Ising model on the triangular lattice, with J₁, J₂, J₃, W and h

The infinite triangular lattice consists of the integer points (x, y), with metric R² = x² + xy + y². Each site has a spin σ = ±1, and H = Σ J σᵢσⱼ + Σ W σᵢσⱼσₖ − Σ h σᵢ, counting each pair once, with couplings labelled by symmetry class. W acts on every image of the triangle (0,0), (1,0), (1,1) (6 per site).

class | R² | example | pairs per site
1 | 1 | (0,0) to (1,0) | 3
2 | 3 | (0,0) to (1,1) | 3
3 | 4 | (0,0) to (2,0) | 3

Bound the ground-state energy per site, E₀, for (J₁, J₂, J₃, W, h) = (5, 5, 3, −2, 4), (−5, 1, 1, 3, 23), (12, 2, 1, 2, 14), (−3, 1, 1, 1, 4) and (4, 1, 1, 1, 12).

With spatial averages M = ⟨σ⟩, C = ⟨σᵢσⱼ⟩ and T = ⟨σᵢσⱼσₖ⟩, the energy per site is E = 3J₁C₁ + 3J₂C₂ + 3J₃C₃ + 6WT − hM. An inequality that holds in every state of a small cluster can be averaged over all the cluster's symmetry images. That makes it a linear constraint on these moments in any configuration, periodic or not. Below, a, b, c, … are the values on a cluster's sites, in order, and brackets give the classes of their pairs. Each step adds a constraint that the last optimum violates, and minimizes E again. The steps were picked from a wider search, with the final certificate known.

For (5, 5, 3, −2, 4), E = −4M + 15C₁ + 15C₂ + 9C₃ − 12T. Term by term, E ≥ −55 at the moments (M, C₁, C₂, C₃, T) = (1, −1, −1, −1, 1).
On the pair a (0,0), b (1,0) [in class 1], L₁ = ⟨(1−a)(1−b)⟩ = 1 − 2M + C₁ ≥ 0. It was −2 at the last optimum; now linear programming gives E ≥ −51 at (0, −1, −1, −1, 1).
On the equilateral triangle a (2,0), b (0,1), c (1,2) [all pairs in class 2], ⟨(a+b+c)²⟩ = 3 + 6C₂ ≥ 1, as the sum is odd, so L₂ = 1 + 3C₂ ≥ 0. It was −2; now E ≥ −41 at (0, −1, −1/3, −1, 1).
On (0,0), (1,0), (0,1) [all pairs in class 1], (a+b+c)² ≥ 1 gives L₃ = 1 + 3C₁ ≥ 0. It was −2; now E ≥ −97/3 at (1/3, −1/3, −1/3, −1, 1).
On (0,0), (2,0), (0,2) [all pairs in class 3], (a+b+c)² ≥ 1 gives L₄ = 1 + 3C₃ ≥ 0. It was −2; now E ≥ −79/3 at (1/3, −1/3, −1/3, −1/3, 1).
On the centred triangle a (1,−1), b (−1,0), c (0,0), d (0,1) [ab, ad, bd in class 2; abc, acd, bcd in T], ⟨(1−a)(1−b)(1−c)(1−d) + (1+a)(1+b)(1−c)(1+d)⟩ = 2 − 2M + 6C₂ − 6T, so L₅ = 1 − M + 3C₂ − 3T ≥ 0. It was −10/3; now E ≥ −13 at (1/3, −1/3, −1/3, −1/3, −1/9).
On a (0,0), b (1,0), c (2,0), d (0,1), e (0,2), add these lines, whose means follow the arrows:
  −(c + e) → −2M
  2(ab + ad + bd) + bc + de → 8C₁
  be + cd → 2C₂
  2(ac + ae + ce) → 6C₃
  −(bcd + bde) → −2T
Over 2⁵ states the least sum is −4, so L₆ = 2 − M + 4C₁ + C₂ + 3C₃ − T ≥ 0. It was −8/9, but (−1, −1/3, −1/3, −1/3, 1/3) still reaches −13.
On the centred hexagon a (1,0), b (2,0), c (0,1), d (1,1), e (2,1), f (0,2), g (1,2) [ab, ac, ad, bd, be, cd, cf, de, df, dg, eg, fg in class 1; ae, af, bc, bg, cg, ef in 2; ag, bf, ce in 3], ⟨(a+b+c+d+e+f+g)²⟩ = 7 + 24C₁ + 12C₂ + 6C₃ ≥ 1, so L₇ = 1 + 4C₁ + 2C₂ + C₃ ≥ 0. It was −4/3; now E ≥ −11 at (−1, −1/3, 1/3, −1/3, 1).
On a (0,0), b (2,0), c (0,1), d (1,1), add:
  ab → C₃
  −(acd + bcd) → −2T
Over 2⁴ states the least sum is −1, so L₈ = 1 + C₃ − 2T ≥ 0. It was −4/3; now E ≥ −19/2 at (0, −1/6, 0, −1/3, 1/3).
The certificate is E + 19/2 = (5/8)L₄ + (23/8)L₅ + (9/8)L₆ + (21/8)L₇ + (9/8)L₈, in which no term is negative. From above, a search of periodic cells suggests σ = −1 only where 2x − y ≡ 0, 1, 3, 4 mod 8 (8-site cell). Per cell 14 of 24, 12 of 24 and 16 of 24 pairs are antiparallel, which matches the optimum, so E₀ = −19/2.
Relative to the ordering energy (a uniformly random configuration’s energy minus this one’s), 19/2, the gap went 479%, 437%, 332%, 240%, 177%, 37%, 37%, 16%, 0, and dropping one constraint reopens it to 8.8% (L₄), 51% (L₅), 6.1% (L₆), 37% (L₇) or 16% (L₈). For general couplings the multipliers are (6J₂ + 8J₃ + 8W − 5J₁ − 2h)/8 on L₄, (6J₂ + 2h − 3J₁)/8 on L₅, (3J₁ − 6J₂ + 6h)/8 on L₆, (3J₁ + 6J₂ − 6h)/8 on L₇ and (3J₁ − 6J₂ − 24W − 6h)/8 on L₈. Varying h alone, the proof holds for 5/2 ≤ h ≤ 11/2.

For (−5, 1, 1, 3, 23), E = −23M − 15C₁ + 3C₂ + 3C₃ + 18T. With L₁ to L₈, E ≥ −58 at (1, 1, −1/3, −1/3, −1).
On (0,0), (2,0) [in class 3], L₉ = ⟨(1−a)(1−b)⟩ = 1 − 2M + C₃ ≥ 0. It was −4/3; now E ≥ −54 at (1, 1, −1/3, 1, −1).
On (0,0), (1,1) [in class 2], L₁₀ = ⟨(1−a)(1−b)⟩ = 1 − 2M + C₂ ≥ 0. It was −4/3; now E ≥ −50 at (1, 1, 1, 1, −1).
On (0,0), (1,0), (1,1) [ab, bc in 1; ac in 2; abc in T], L₁₁ = ⟨(1−a)(1+b)(1−c)⟩ = 1 − M − 2C₁ + C₂ + T ≥ 0. It was −2; now E ≥ −156/5 at (3/5, 1/5, 1, 1/5, −1).
On (0,0), (1,0), (1,1) [ac in class 2; abc in T], ⟨(1−a)(1−b)(1+c) + (1+a)(1−b)(1−c)⟩ = 2 − 2M − 2C₂ + 2T, so L₁₂ = 1 − M − C₂ + T ≥ 0. It was −8/5; now E ≥ −150/7 at (3/7, −1/7, −1/7, −1/7, −5/7).
On a (0,0), b (1,0), c (2,0), d (0,2) [ab, bc in 1; bd in 2; ac, ad, cd in 3], ⟨(a+b+c+d−1)²⟩ = 5 − 8M + 4C₁ + 2C₂ + 6C₃ ≥ 1, so L₁₃ = 2 − 4M + 2C₁ + C₂ + 3C₃ ≥ 0. It was −4/7; now E ≥ −356/17 at (7/17, −3/17, −3/17, 1/17, −13/17).
On the rhombus a (0,0), b (1,0), c (0,1), d (1,1) [ab, ac, bc, bd, cd in 1; ad in 2], ⟨(a+b+c+d−1)²⟩ = 5 − 8M + 10C₁ + 2C₂ ≥ 1, so L₁₄ = 2 − 4M + 5C₁ + C₂ ≥ 0. It was −12/17; now E ≥ −145/7 at (2/7, −1/7, −1/7, −1/7, −6/7).
On the centred hexagon a (1,0), b (2,0), c (0,1), d (1,1), e (2,1), f (0,2), g (1,2), add:
  −2(a + b + c + d + e + f + g) → −14M
  −(ab + ac + be + cf + eg + fg) → −6C₁
  −(ae + af + bc + bg + cg + ef) → −6C₂
  2(ag + bf + ce) → 6C₃
  2(abc + abe + acf + beg + cfg + efg) + ade + adf + bcd + bdg + cdg + def → 18T
Over 2⁷ states the least sum is −10, so L₁₅ = 5 − 7M − 3C₁ − 3C₂ + 3C₃ + 9T ≥ 0. It was −30/7; now E ≥ −124/7 at (5/7, 3/7, 3/7, 3/7, 1/7).
The certificate is E + 124/7 = (45/14)L₁ + (3/14)L₉ + (54/7)L₁₁ + (27/14)L₁₂ + (13/14)L₁₅. Take σ = −1 only where 2x − y ≡ 0 mod 7 (7-site √7×√7 cell). Per cell 6 of 21, 6 of 21 and 6 of 21 pairs are antiparallel, which matches the optimum, so E₀ = −124/7.
Relative to the ordering energy, 124/7, the gap went 227%, 205%, 182%, 76%, 21%, 18%, 17%, 0, and dropping one constraint reopens it to 0.74% (L₉), 58% (L₁₁), 5.1% (L₁₂) or 17% (L₁₅). Dropping just L₁ costs nothing. The simpler choice of σ = −1 only at (0,0), with periods (2,0), (0,2) (4-site 2×2 cell) has moments (1/2, 0, 0, 1, −1/2), so the certificate's nonzero term is L₉ = 1, and it lies (3/14)·1 = 3/14 above the lower bound.

For (12, 2, 1, 2, 14), E = −14M + 36C₁ + 6C₂ + 3C₃ + 12T. With L₁ to L₁₅, E ≥ −1003/43 at (1/43, −1/3, −31/129, 35/43, −1).
On the rhombus a (0,0), b (1,0), c (0,1), d (1,1), add:
  −(b + c) → −2M
  2bc + ab + ac + bd + cd → 6C₁
  abd + acd → 2T
Over 2⁴ states the least sum is −2, so L₁₆ = 1 − M + 3C₁ + T ≥ 0. It was −44/43; now E ≥ −1159/79 at (25/79, −19/237, −1/3, −1/79, −35/79).
On the sites of L₅, ⟨(1−a)(1−b)(1+c)(1−d) + (1+a)(1+b)(1+c)(1+d)⟩ = 2 + 2M + 6C₂ + 6T, so L₁₇ = 1 + M + 3C₂ + 3T ≥ 0. It was −80/79; now E ≥ −97/7 at (2/7, −1/7, −1/7, −1/7, −2/7).
On the sites of L₁₅, add:
  −3(a + b + c + e + f + g) − 7d → −25M
  4(ad + bd + cd + de + df + dg) + 2(ab + ac + be + cf + eg + fg) → 36C₁
  2(ae + af + ef) + bc + bg + cg → 9C₂
  2(ag + bf + ce) → 6C₃
  abc + abe + acf + ade + adf + beg + cfg + def + efg → 9T
Over 2⁷ states the least sum is −13, so L₁₈ = 13 − 25M + 36C₁ + 9C₂ + 6C₃ + 9T ≥ 0. It was −4; now E ≥ −295/23 at (1/23, −13/69, 1/23, −1/3, −9/23).
On the sites of L₁₅, add:
  −2(a + b + c + e + f + g) − 6d → −18M
  4(ab + ac + ad + bd + be + cd + cf + de + df + dg + eg + fg) → 48C₁
  3(ae + af + bc + bg + cg + ef) → 18C₂
  4(ag + bf + ce) → 12C₃
  2(abc + abe + acf + beg + cfg + efg) + ade + adf + bcd + bdg + cdg + def → 18T
Over 2⁷ states the least sum is −18, so L₁₉ = 3 − 3M + 8C₁ + 3C₂ + 2C₃ + 3T ≥ 0. It was −8/23; now E ≥ −139/11 at (1/11, −7/33, −1/11, 1/33, −3/11).
The certificate is E + 139/11 = (6/11)L₇ + (78/11)L₁₆ + (9/22)L₁₇ + (5/22)L₁₈ + (6/11)L₁₉. Take σ = −1 only where 2x − y ≡ 0, 1, 4, 6, 8 mod 11 (11-site cell). Per cell 20 of 33, 18 of 33 and 16 of 33 pairs are antiparallel, which matches the optimum, so E₀ = −139/11.
Relative to the ordering energy, 139/11, the gap went 85%, 16%, 9.7%, 1.5%, 0, and dropping one constraint reopens it to 2.9% (L₇), 35% (L₁₆), 2.9% (L₁₇), 2.9% (L₁₈) or 1.5% (L₁₉). As C₃ = 1/33 − (5/11)L₇ − (10/11)L₁₆ − (14/33)L₁₇ − (7/66)L₁₈ + (23/22)L₁₉, any configuration within ε of E₀ has 1/33 − (28/27)ε ≤ C₃ ≤ 1/33 + (23/12)ε.

For (−3, 1, 1, 1, 4), E = −4M − 9C₁ + 3C₂ + 3C₃ + 6T. With L₁ to L₁₉, E ≥ −8 at (−1, 1, 2/3, −1/3, −2/3).
On (0,0), (1,0), (1,1) [ab, bc in 1; ac in 2], (a−b+c)² ≥ 1 gives L₂₀ = 1 − 2C₁ + C₂ ≥ 0. It was −1/3; now E ≥ −7 at (−1/2, 2/3, 1/3, −1/3, −1/2).
On (0,0), (2,0), (0,1) [ac in 1; bc in 2; ab in 3], (a+b−c)² ≥ 1 gives L₂₁ = 1 − C₁ − C₂ + C₃ ≥ 0. It was −1/3; now E ≥ −13/2 at (−1/4, 1/2, 1/6, −1/3, −5/12).
On the sites of L₁₃, ⟨(a−b+c+d+1)²⟩ = 5 + 4M − 4C₁ − 2C₂ + 6C₃ ≥ 1, so L₂₂ = 2 + 2M − 2C₁ − C₂ + 3C₃ ≥ 0. It was −2/3; now E ≥ −37/6 at (−1/12, 7/18, 1/18, −1/3, −13/36).
On the sites of L₁₅, add:
  2d − 2(a + b + c + e + f + g) → −10M
  −4(ad + bd + cd + de + df + dg) → −24C₁
  ae + af + bc + bg + cg + ef → 6C₂
  4(ag + bf + ce) → 12C₃
  2(abc + abe + acf + beg + cfg + efg) + ade + adf + bcd + bdg + cdg + def → 18T
Over 2⁷ states the least sum is −14, so L₂₃ = 7 − 5M − 12C₁ + 3C₂ + 6C₃ + 9T ≥ 0. It was −7/3; now E ≥ −5 at (11/25, 13/25, 9/25, −3/25, 3/25).
The certificate is E + 5 = (3/2)L₁₁ + (1/2)L₂₃. Take σ = −1 everywhere. Per cell 0 of 3, 0 of 3 and 0 of 3 pairs are antiparallel, and the moments are (−1, 1, 1, 1, −1), so E₀ = −5.
Relative to the ordering energy, 5, the gap went 60%, 40%, 30%, 23%, 0, and dropping one constraint reopens it to 23% (L₁₁) or 23% (L₂₃).

For (4, 1, 1, 1, 12), E = −12M + 12C₁ + 3C₂ + 3C₃ + 6T. With L₁ to L₂₃, E ≥ −476/71 at (33/71, −1/71, −5/71, 125/213, −89/213).
On a (1,−1), b (0,0), c (1,0), d (2,0), e (0,1), add:
  −(a + e) − 2(b + d) → −6M
  2bc − (ac + ce) → 0, in class 1
  ad + de → 2C₂
  2bd → 2C₃
  2(abe + ace) + acd + cde → 6T
Over 2⁵ states the least sum is −4, so L₂₄ = 2 − 3M + C₂ + C₃ + 3T ≥ 0. It was −28/213; now E ≥ −20/3 at (1/2, 0, 0, 1/3, −5/18).
On the sites of L₇, ⟨(a+b+c+d+e+f+g−2)²⟩ = 11 − 28M + 24C₁ + 12C₂ + 6C₃ ≥ 1, so L₂₅ = 5 − 14M + 12C₁ + 6C₂ + 3C₃ ≥ 0. It was −1; now E ≥ −524/79 at (35/79, −11/237, 1/237, 137/237, −33/79).
On the sites of L₁₅, add:
  −3(a + b + c + e + f + g) − 9d → −27M
  4(ad + bd + cd + de + df + dg) + 2(ab + ac + be + cf + eg + fg) → 36C₁
  ae + af + ef → 3C₂
  2(ag + bf + ce) → 6C₃
  2(ade + adf + def) + abc + abe + acf + bcd + bdg + beg + cdg + cfg + efg → 15T
Over 2⁷ states the least sum is −15, so L₂₆ = 5 − 9M + 12C₁ + C₂ + 2C₃ + 5T ≥ 0. It was −112/237; now E ≥ −32/5 at (1/5, −1/15, −1/15, −1/3, −1/3).
The certificate is E + 32/5 = (1/145)L₁₅ + (51/580)L₁₉ + (201/290)L₂₄ + (13/58)L₂₅ + (417/580)L₂₆. Take σ = −1 only where x − y ≡ 0, 1 mod 5 (5-site cell). Per cell 8 of 15, 8 of 15 and 10 of 15 pairs are antiparallel, which matches the optimum, so E₀ = −32/5.
Relative to the ordering energy, 32/5, the gap went 4.8%, 4.2%, 3.6%, 0, and dropping one constraint reopens it to 3.9% (L₂₅) or 3.6% (L₂₆). Dropping just L₁₅, L₁₉ or L₂₄ costs nothing. The simpler choice of σ = −1 only at (0,0), with periods (2,0), (0,2) (4-site 2×2 cell) has moments (1/2, 0, 0, 1, −1/2), so the certificate's nonzero terms are L₁₉ = 2 and L₂₅ = 1, and it lies (51/580)·2 + (13/58)·1 = 2/5 above the lower bound.

The searches whose results were kept took 1 s.